Ground state of 9 particles with the Coulomb repulsion 1/r on an open cylinder

9 identical classical particles lie on the cylinder ρ = 1, 0 ≤ z ≤ 1 (ρ is the distance from the z axis). Each of the 36 pairs adds v = 1/r, with r the straight-line distance. Enclose the lowest energy E₀ over all configurations.

Bounds are rounded outwards (lower ones down, upper ones up). Gaps come from the printed bounds.

The tangent in r² at r = 1.68 gives v ≥ 0.89285 − 0.10545r² (rounded outwards). All points lie in a ball of squared radius 1.25, so Σ_pairs r² ≤ 101.25, and E₀ ≥ 21.46. A regular 9-gon at ρ = 1 has the distances 0.684, 1.286, 1.732, 1.97. Unrounded, they give v = 1.462, 0.7779, 0.5774, 0.5077, so E₀ ≤ 29.93.

The best of 600 numerical descents (point group Cs), with its particles grouped by place on the meridian, and with distances and energies from the unrounded positions:
particles | ρ | z | azimuths φ (°) | nearest r | Σv within
5 | 1 | 0 | 0 76 151 223 288 | 1.04 to 1.23 | 6.89835
4 | 1 | 1 | 33 118 206 305 | 1.04 to 1.15 | 3.83957
Pairs between rows add 12.80610. The total, verified and rounded up, gives E₀ ≤ 23.545.

Let K(x, x′) = Σ_m K_m(s, s′) cos m(φ − φ′), s being the place on the meridian. If each K_m is a positive semidefinite form in a few functions of s, then Σ_ij K, with i = j included, is a sum of squares. Subtracting it and sharing the one-body terms among the pairs gives E₀ ≥ 36 min [v − 2K(x, x′) + W(x) + W(x′)] with W = −K(x, x)/8. With functions adapted to the trial configuration above, a semidefinite program picks K at sampled positions, and the minimum is then bounded rigorously on small cells that cover all positions. Its dual, the relaxed optimum, is a pair distribution that no configuration need have. The table gives its (uncertified) particle count and mean z in zones cut midway between the rows above. Gaps are relative to 9a|v′(a)| = 7.83, with a = 1.15 the median nearest distance.
functions for m = 0, 1, … | relaxed optimum | lower bound | gap | seconds
3 1 1 | 4.42 at ≈0, 4.58 at 1 | 22.09 | 19% | 6.1
3 2 2 1 | 4.47 at ≈0, 4.53 at 1 | 23.326 | 2.8% | 6.0
4 3 3 2 2 1 | 4.51 at ≈0, 4.49 at 1 | 23.393 | 1.9% | 6.5
5 4 4 4 3 3 2 2 | 4.5 at ≈0, 4.5 at 1 | 23.401 | 1.8% | 6.8
7 6 6 5 5 5 4 4 3 3 2 1 | 4.5 at ≈0, 4.5 at 1 | 23.405 | 1.8% | 7.1

A harmonic costs nothing on a thin ring where its own sum vanishes. On the trial's largest row, the unrounded angles give Σ_ij cos m(φ − φ′) = 0.04, 0.01, 0.01, 0.62, 23.13, 1.13, 0.14, 0.03, 3.13, 18.12, 3.07 for m = 1 to 11. Of the best kernel's gap of 0.140 (with shares from unrounded values), 72% is the trial's Σ_ij K, led by m = 0 (40%), m = 4 (15%), m = 1 (6%) and m = 8 (5%). Passing from sampled positions to whole cells loses under 1%, and the rest is pairs above the minimum.

The number n of particles with z < 0.5 is 5 in the trial and 4.5 in the best kernel's relaxed optimum. Once n is fixed, pairs with two, one or no particles there can have separate minima. For n = 5 a new kernel gives 10 × 0.701862 + 20 × 0.646601 + 6 × 0.59068 ≥ 23.494. One more kernel is made for n = 0 to 4 together and one for n = 6 to 9 together (19 s in all), and each n takes the best bound from any kernel, the earlier ones included:
n | E, at least
0 to 2 | 24.379
3 | 23.939
4 | 23.496
5 | 23.494
6 | 24.168
7 | 24.789
8 to 9 | 25.138
Bounds above 23.545 rule out all but n = 4 and 5 for a ground state. In all, 23.494 ≤ E₀ ≤ 23.545, a gap of 0.65% against the tangent's 27%.